Is there a gap in a qutrit chain with the moves 01 ↔ 02 and 10 ↔ 22?

Each site of an infinite chain has the states |0⟩, |1⟩, |2⟩, and H = Σhᵢ, where hᵢ acts on 2 consecutive sites as P₁ + 3P₂ + P₃, with orthogonal projectors on
P₁: |01⟩ − 2|02⟩
P₂: |10⟩ + 2|22⟩
P₃: the span of |12⟩, |21⟩
Bound Δ, the infimum of the positive spectrum over all finite defects and domain walls between zero-energy states.

All bounds are rounded outwards (lower ones down, upper ones up). The percentage width comes from the printed bounds.

Up to period 3, the repeating patterns on which no term acts are 0 and 1.

Upper bounds. H maps a finite defect in such patterns only to other shapes and positions of it, and any positive level among these is at least Δ. A search of hundreds of defects for low levels gave these examples:
- …111 000… and …111 22 000… form a closed class, which stays in place. On it 5H = [[3,6], [6,17]]. Here the lowest level is (10 − √85)/5 ≤ 0.1561.
- …000 111… and …000 2 111… form a closed class, which stays in place. On it 5H = [[1,−2], [−2,9]]. Here the lowest level is (5 − 2√5)/5 ≤ 0.1056.
- …000 1 000…, …000 2 000…, …000 22 000… and …000 12 000… form a closed class, which stays in place. On it 5H = [[4,−2,6,0], [−2,4,0,0], [6,0,16,−2], [0,0,−2,6]]. Here the lowest level is at most 0.0894155, a root of 25x³ − 120x² + 100x − 8.

On 3 sites, h₁+h₂ splits the strings on which it acts into connected classes:
001 002 (and 1 more with this spectrum): [[1,−2], [−2,4]]/5, eigenvalues 0, 1
010 012 020 022: [[4,0,−2,6], [0,6,0,−2], [−2,0,4,0], [6,−2,0,16]]/5, characteristic polynomial (5x − 6)(25x³ − 120x² + 100x − 8), eigenvalues 0.0894, 0.952, 6/5, 3.76
011 021: [[1,−2], [−2,9]]/5, characteristic polynomial 5x² − 10x + 1, eigenvalues (5 − 2√5)/5, (5 + 2√5)/5
100 220: [[3,6], [6,12]]/5, eigenvalues 0, 3
101 102 210 221 222: [[4,−2,0,6,0], [−2,7,0,0,6], [0,0,8,0,6], [6,0,0,17,0], [0,6,6,0,24]]/5, characteristic polynomial 625x⁵ − 7500x⁴ + 29775x³ − 45400x² + 25092x − 3024, eigenvalues 0.164, 0.885, 1.55, 3.88, …
110 122: [[3,6], [6,17]]/5, characteristic polynomial 5x² − 20x + 3, eigenvalues (10 − √85)/5, (10 + √85)/5
112 (and 2 more with this spectrum): 1
121 (and 1 more with this spectrum): 2

Lower bounds. Let εₘ be the least nonzero level of m consecutive terms with open ends. Terms more than 1 apart commute, so their products are ≥ 0, and ‖h‖ ≤ 3. Squaring the block and adding its translates, as Knabe did, then gives Δ ≥ (mεₘ − 3)/(m − 1), which no length below makes positive. More flexibly, a semidefinite program makes Σᵢⱼhᵢhⱼ/(m − |i − j|) − γΣhᵢ/m + Y⊗1 − 1⊗Y ≥ 0 on the block, where Y acts on the excited states of m − 1 terms, within each class of strings that they connect. Over all translates Y cancels and only distant products are missing, so H² ≥ γH and Δ ≥ γ.
m | largest matrix | εₘ ≥ | in the class of | unknowns in Y | γ | seconds
2 | 5 | 0.0894 | 010 | 4 | fails (≈ −0.98) | 0.02
3 | 15 | 0.0894 | 0010 | 39 | 0.0894154 | 0.1
4 | 45 | 0.0894 | 00010 | – | not run | 0.04
5 | 135 | 0.0894 | 000010 | – | not run | 0.1
6 | 405 | 0.0894 | 0000010 | – | not run | 0.4

What mattered at m = 3. Each version of that inequality is limited by a worst block state (uncertified), whose products at distance 0, 1, … add up to about the best γ, in units of its energy. With Y = 0 it has 22, 55, 23% of its energy on successive terms (averaged over degenerate states), whereas Y forces equal shares.
version | % of its energy in the leading parts of h | products by distance | γ
Y = 0 | P₁: 65, P₂: 23, P₃: 12 | 1.469, −2.032, ≈0 | none
no products beyond distance 1 | P₃: 46, P₂: 34, P₁: 20 | 1.689, −2.166 | none
full | P₁: 68, P₂: 16, P₃: 16 | 1.3259, −1.2365, ≈0 | 0.0894154

So 0.0894154 ≤ Δ ≤ 0.0894155, a width of under 0.001% of the upper bound.